Temple and Lehmann bounds for a donor with a Gaussian central cell in the s wave

In the continuum in three dimensions, H = −½∇² + V(r) in atomic units, with V(r) = −1/r − 2e^(−r²). Bound the lowest level E with ℓ = 0, using N-term polynomials in r times r e^(−1.5r) or in r² times r e^(−0.9r²) as reduced radial functions. Errors are relative to the binding energy.

Bounds are rounded outwards (lower ones down, upper ones up), and Temple's parameter ρ is rounded down. Errors and the gap come from the printed numbers.

Temple's bound, E ≥ ⟨H⟩ − σ²/(ρ − ⟨H⟩) with σ² = ⟨H²⟩ − ⟨H⟩², follows from (H − E)(H − ρ) ≥ 0. It needs a ρ above ⟨H⟩ and no higher than the rest of this sector's spectrum. Interval arithmetic shows V ≥ −1.86/r. That Coulomb potential, a constant plus ½[−b/r] with b = 3.72, adds ½[−b²/(2n + 2)²] to that constant for n nodes. It therefore has its second level at ½[−(3.72/4)²] ≈ −0.4325, so take ρ = −0.44. For reference, node counting gives −1.3138143 < E < −1.3138142. The tables give the N-term Ritz upper bound, that state's variance and Temple bound, and Lehmann's lower bound. Brackets give errors from the middle of the node count's interval.

For u = r e^(−1.5r), Hu/u = 0.5/r − 1.125 − 2e^(−r²). ⟨1/r⟩ = 3/2 = 1.5 and ⟨e^(−r²)⟩ ≈ 0.455538, so ⟨H⟩ ≈ −1.28608. The square is 0.25/r² − 1.125/r + 1.265625 − 2e^(−r²)/r + 4.5e^(−r²) + 4e^(−2r²), so ⟨H²⟩ ≈ 1.12500 − 1.68750 + 1.26563 − 1.95759 + 2.04992 + 1.19071 ≈ 1.9862 and σ² ≈ 0.3322. Temple subtracts 0.3322/0.8461 ≈ 0.3926.
With u normalized and ru added, the matrices of 1, H and H² are S ≈ [[1, 1], [1, 1.33333]], H ≈ [[−1.28608, −1.21598], [−1.21598, −0.980142]] and G ≈ [[1.98616, 1.03458], [1.03458, 2.89332]]. From the unrounded entries, Ritz's equation is λ² + 0.788843λ − 0.654219 ≈ 0. Lehmann's bound, the best Temple bound in the span, is the root below ρ of det(G − ρH − λ(H − ρS)), here λ² − 6.93317λ − 12.0611 ≈ 0.
N | Ritz | its σ² | its Temple bound | Lehmann
1 | −1.286 (2.1%) | 0.332 | −1.68 (28%) | −1.68 (28%)
2 | −1.294 (1.5%) | 0.563 | −1.96 (49%) | −1.45 (10%)
3 | −1.3040 (0.75%) | 0.211 | −1.55 (18%) | −1.359 (3.4%)
4 | −1.3115 (0.18%) | 0.0232 | −1.339 (1.9%) | −1.3215 (0.58%)
6 | −1.31365 (0.013%) | 0.0195 | −1.336 (1.7%) | −1.3187 (0.37%)
8 | −1.313730 (0.0064%) | 0.00599 | −1.3206 (0.52%) | −1.31455 (0.056%)
At N = 8 (1.2 s), the Ritz state's innermost 1% of probability carries 82% of σ², and its outermost 1% carries 1%. The node count's ρ = −0.17 would take Lehmann's bound to −1.31426 (0.034%).

For u = r e^(−0.9r²), Hu/u = −1/r + 2.7 − 1.62r² − 2e^(−r²). ⟨1/r⟩ = 1.2√5/√π ≈ 1.51388, ⟨r²⟩ = 5/6 ≈ 0.833333 and ⟨e^(−r²)⟩ = 27√14/196 ≈ 0.515432, so ⟨H⟩ ≈ −1.19474. The square is 1/r² − 5.4/r + 7.29 + 3.24r − 8.748r² + 2.6244r⁴ + 4e^(−r²)/r − 10.8e^(−r²) + 6.48r²e^(−r²) + 4e^(−2r²), so ⟨H²⟩ ≈ 3.6000 − 8.1749 + 7.2900 + 2.7250 − 7.2900 + 3.0375 + 3.8928 − 5.5667 + 1.7893 + 1.3040 ≈ 2.6070 and σ² ≈ 1.1796. Temple subtracts 1.1796/0.75474 ≈ 1.563.
Adding r²u gives S ≈ [[1, 0.833333], [0.833333, 1.15741]], H ≈ [[−1.19474, −1.01829], [−1.01829, −0.28174]] and G ≈ [[2.60703, 1.78123], [1.78123, 3.09626]]. From the unrounded entries, Ritz's equation is λ² − 0.0704370λ − 1.51268 ≈ 0. Lehmann's is λ² − 0.0541608λ − 7.39345 ≈ 0.
N | Ritz | its σ² | its Temple bound | Lehmann
1 | −1.194 (9.1%) | 1.18 | −2.76 (110%) | −2.76 (110%)
2 | −1.195 (9.0%) | 1.16 | −2.74 (109%) | −2.70 (106%)
3 | −1.281 (2.5%) | 0.866 | −2.32 (77%) | −2.14 (63%)
4 | −1.282 (2.4%) | 0.865 | −2.31 (76%) | −2.14 (63%)
6 | −1.298 (1.2%) | 0.758 | −2.19 (67%) | −2.00 (52%)
8 | −1.3041 (0.74%) | 0.694 | −2.11 (61%) | −1.93 (47%)
At N = 8 (50 ms), the Ritz state's innermost 1% of probability carries 83% of σ², and its outermost 1% carries 1%.

With ρ = −0.44, the tables give at best −1.31455 ≤ E ≤ −1.313730, a gap of 0.062%.